A sum of squares for two coupled anharmonic coordinates

(a) A particle in two dimensions has H = −∇² + V with V = x⁴/4 + x²y²/4 + y²/4 (ħ²/2m = 1). E₀ is its lowest energy. Enclose E₀ between a sum of squares and a Gaussian.
(b) As in (a), with V = 2x⁴ + x²y²/4 + y²/4.
(c) As in (a), with V = 4x⁴ + x²y²/4 + y²/4.

Bounds are rounded outwards (lower ones down, upper ones up). Gaps and percentages come from the rounded numbers as printed.

(a) For any real vector field W, H = ΣAᵢ†Aᵢ + U with Aᵢ = ∂ᵢ + Wᵢ and U = V + div W − |W|². So E₀ ≥ min U.

W = (x/2, y/2) has div W = 1 and |W|² = x²/4 + y²/4, so
  U = x⁴/4 + x²y²/4 − x²/4 + 1
    = (1/4)(x² − 1/2)² + x²y²/4 + 15/16
and E₀ ≥ 15/16 > 0.937.

Upper bound. Let ψ² be Gaussian with variances (α, β) and mean 0, so that its kinetic energy is 1/(4α) + 1/(4β). Here ⟨V⟩ = 3α²/4 + αβ/4 + β/4. With α = 1/2 and β = 1, E₀ ≤ (1/2 + 1/4) + (3/16 + 1/8 + 1/4) = 21/16 < 1.313.

So 0.937 ≤ E₀ ≤ 1.313, a gap of 29% of the zero-point energy. Numerically (uncertified) E₀ ≈ 1.2851. On the same scale the lower bound misses it by 27%, and the upper by 2.2%.

(b) W = (x/2, y/2) has div W = 1 and |W|² = x²/4 + y²/4, so
  U = 2x⁴ + x²y²/4 − x²/4 + 1
    = 2(x² − 1/16)² + x²y²/4 + 127/128
and E₀ ≥ 127/128 > 0.99.

W = (4x/3, y/2) has div W = 11/6 and |W|² = 16x²/9 + y²/4, so
  U = 2x⁴ + x²y²/4 − 16x²/9 + 11/6
    = 2(x² − 4/9)² + x²y²/4 + 233/162
and E₀ ≥ 233/162 > 1.43.

Upper bound. Here ⟨V⟩ = 6α² + αβ/4 + β/4. With α = 1/4 and β = 1, E₀ ≤ (1 + 1/4) + (3/8 + 1/16 + 1/4) = 31/16 < 1.94.

So 1.43 ≤ E₀ ≤ 1.94, a gap of 27% of the zero-point energy. Numerically (uncertified) E₀ ≈ 1.901. On the same scale the lower bounds 0.99 and 1.43 miss it by 48% and 25%, and the upper by 2.1%.

(c) W = (x/2, y/2) has div W = 1 and |W|² = x²/4 + y²/4, so
  U = 4x⁴ + x²y²/4 − x²/4 + 1
    = 4(x² − 1/32)² + x²y²/4 + 255/256
and E₀ ≥ 255/256 > 0.99.

W = (3x/2, y/2) has div W = 2 and |W|² = 9x²/4 + y²/4, so
  U = 4x⁴ + x²y²/4 − 9x²/4 + 2
    = 4(x² − 9/32)² + x²y²/4 + 431/256
and E₀ ≥ 431/256 > 1.68.

Upper bound. Here ⟨V⟩ = 12α² + αβ/4 + β/4. With α = 1/5 and β = 1, E₀ ≤ (5/4 + 1/4) + (12/25 + 1/20 + 1/4) = 57/25 = 2.28.

So 1.68 ≤ E₀ ≤ 2.28, a gap of 27% of the zero-point energy. Numerically (uncertified) E₀ ≈ 2.236. On the same scale the lower bounds 0.99 and 1.68 miss it by 56% and 25%, and the upper by 2.0%.